Free energy of a mixed-spin Heisenberg cluster on a wheel of 9 spokes

Quantum spins a of size 1 and b, c, d, e, f, g, h, i, j of size 1/2 have H = ΣJ S·S′ = a·b + a·c + a·d + a·e + a·f + a·g + a·h + a·i + a·j + b·c + b·j + c·d + d·e + e·f + f·g + g·h + h·i + i·j. With ħ and Boltzmann's constant 1, bound F = −T ln Z at T = 2.

Bounds are rounded outwards (lower ones down, upper ones up), and the gaps between them come from the printed numbers.

There are 3 × 2⁹ = 1536 states. With X = S(S + 1) = 2 and 3/4, the means mₙ of Hⁿ over them are m₁ = 0, m₂ = ΣJ²XX′/3 = (9×(3/4)×2 + 9×(3/4)²)/3 = 99/16 and, with nine triangles, m₃ = (2/3)ΣΠ(JX) − ΣJ³XX′/6 = (2/3)(9×9/8) − (297/16)/6 = 117/32. Exact integer traces give the next ones as 24813/256, 42165/256, 9161343/4096, 55485927/8192.

Adding angular momenta, b·(a + c + j) ≥ −3/2, a·(c + d + e + f + g + h + i + j) ≥ −5, d·(c + e) ≥ −1, f·(e + g) ≥ −1, h·(g + i) ≥ −1 and i·j ≥ −3/4, so H ≥ −41/4. Parallel spins give the ceiling 27/4.

Z/1536 is the mean over the spectrum of φ(x) = exp(−(1/2)x), whose derivatives alternate in sign. A Gauss, Radau or Lobatto rule replaces the spectrum by a few weighted nodes with the same first K moments. It fixes none, one or both of those two ends as nodes, and the others are the roots of an orthogonal polynomial. By Hermite's remainder it overestimates Z if it has a node at −41/4, and otherwise underestimates it.
K = 2: Radau gives (99/1780) φ(−41/4) + 0.9444 φ(99/164) ≈ 9.35 + 0.70, so F ≥ −19.290.
   Radau gives (81/92) φ(−11/12) + (11/92) φ(27/4) ≈ 1.392 + 0.004, so F ≤ −15.341.
K = 3: Lobatto gives 0.020759 φ(−41/4) + 0.89448 φ(−45/112) + (513/6052) φ(27/4) ≈ 3.491 + 1.093 + 0.003, so F ≥ −17.721.
   Gauss, from the roots of 176x² − 104x − 1089, gives 0.5590 φ(−2.209) + 0.4410 φ(2.800) ≈ 1.687 + 0.109, so F ≤ −15.844.
K = 4: Radau, from the roots of 73872x² − 109520x − 417321, gives 0.0046964 φ(−41/4) + 0.63615 φ(−1.7484) + 0.35915 φ(3.2310) ≈ 0.790 + 1.525 + 0.071, so F ≥ −16.414.
   Radau, from the roots of 2768x² + 3184x − 12709, gives 0.40807 φ(−2.794) + 0.55918 φ(1.643) + 0.032750 φ(27/4) ≈ 1.650 + 0.246 + 0.001, so F ≤ −15.954.
K = 5: Lobatto, from the roots of 981872x² + 392048x − 4804441, gives 0.001598 φ(−41/4) + 0.47865 φ(−2.4207) + 0.4934 φ(2.021) + 0.02631 φ(27/4) ≈ 0.2687 + 1.6057 + 0.1796 + 0.0009, so F ≥ −16.115.
   Gauss, from the roots of x³ − 1.50158x² − 14.7775x + 5.63480, gives 0.26637 φ(−3.3737) + 0.58205 φ(0.37079) + 0.1516 φ(4.504) ≈ 1.4390 + 0.4836 + 0.0159, so F ≤ −15.997.
K = 6: Radau, from the roots of x³ − 2.497x² − 13.30x + 11.26, gives 0.0004498 φ(−41/4) + 0.3264 φ(−3.057) + 0.5526 φ(0.7697) + 0.1206 φ(4.785) ≈ 0.076 + 1.505 + 0.376 + 0.011, so F ≥ −16.028.
   Radau, from the roots of x³ + 0.99393x² − 11.907x − 5.8231, gives 0.1860 φ(−3.753) + 0.5355 φ(−0.4791) + 0.2636 φ(3.238) + 0.01494 φ(27/4) ≈ 1.215 + 0.680 + 0.052 + 0.001, so F ≤ −16.007.

Twenty traces took 2 s. Gaps are relative to −T ln 1536 − F, which is 1.34 at the last row's midpoint.
K | F ≥ | F ≤ | gap
6 | −16.028 | −16.007 | 1.6%
7 | −16.0128 | −16.0092 | 0.27%
8 | −16.01031 | −16.00969 | 0.046%
9 | −16.009827 | −16.009752 | 0.0056%
10 | −16.009778 | −16.009766 | 0.00090%
11 | −16.0097686 | −16.0097673 | 9.7×10⁻⁵%
For the lower bound at K = 6, the bond-by-bond floor −63/4 gives −16.070, and the floor −5.44 from a certified diagonalization gives −16.014.

The susceptibility has χT = tr M²e^(−H/T)/Z, with M = ΣSᶻ. The same rules bound that trace, on the spectrum weighted by M², and it is divided by the opposite bound on Z. The mean of M² over all states is ΣX/3 = 35/12, that of M²H is (2/9)ΣJXX′ = 33/8, and higher powers of H give 1635/64, 5547/64, 557229/1024, 5224203/2048. With K = 12:
T | F ≥ | F ≤ | χT ≥ | χT ≤
8 | −59.072 | −59.071 | 2.459 | 2.460
4 | −30.074 | −30.073 | 2.110 | 2.111
2 | −16.010 | −16.009 | 1.665 | 1.666
1 | −9.562 | −9.561 | 1.280 | 1.281
1/2 | −7.10 | −6.87 | 0.60 | 1.79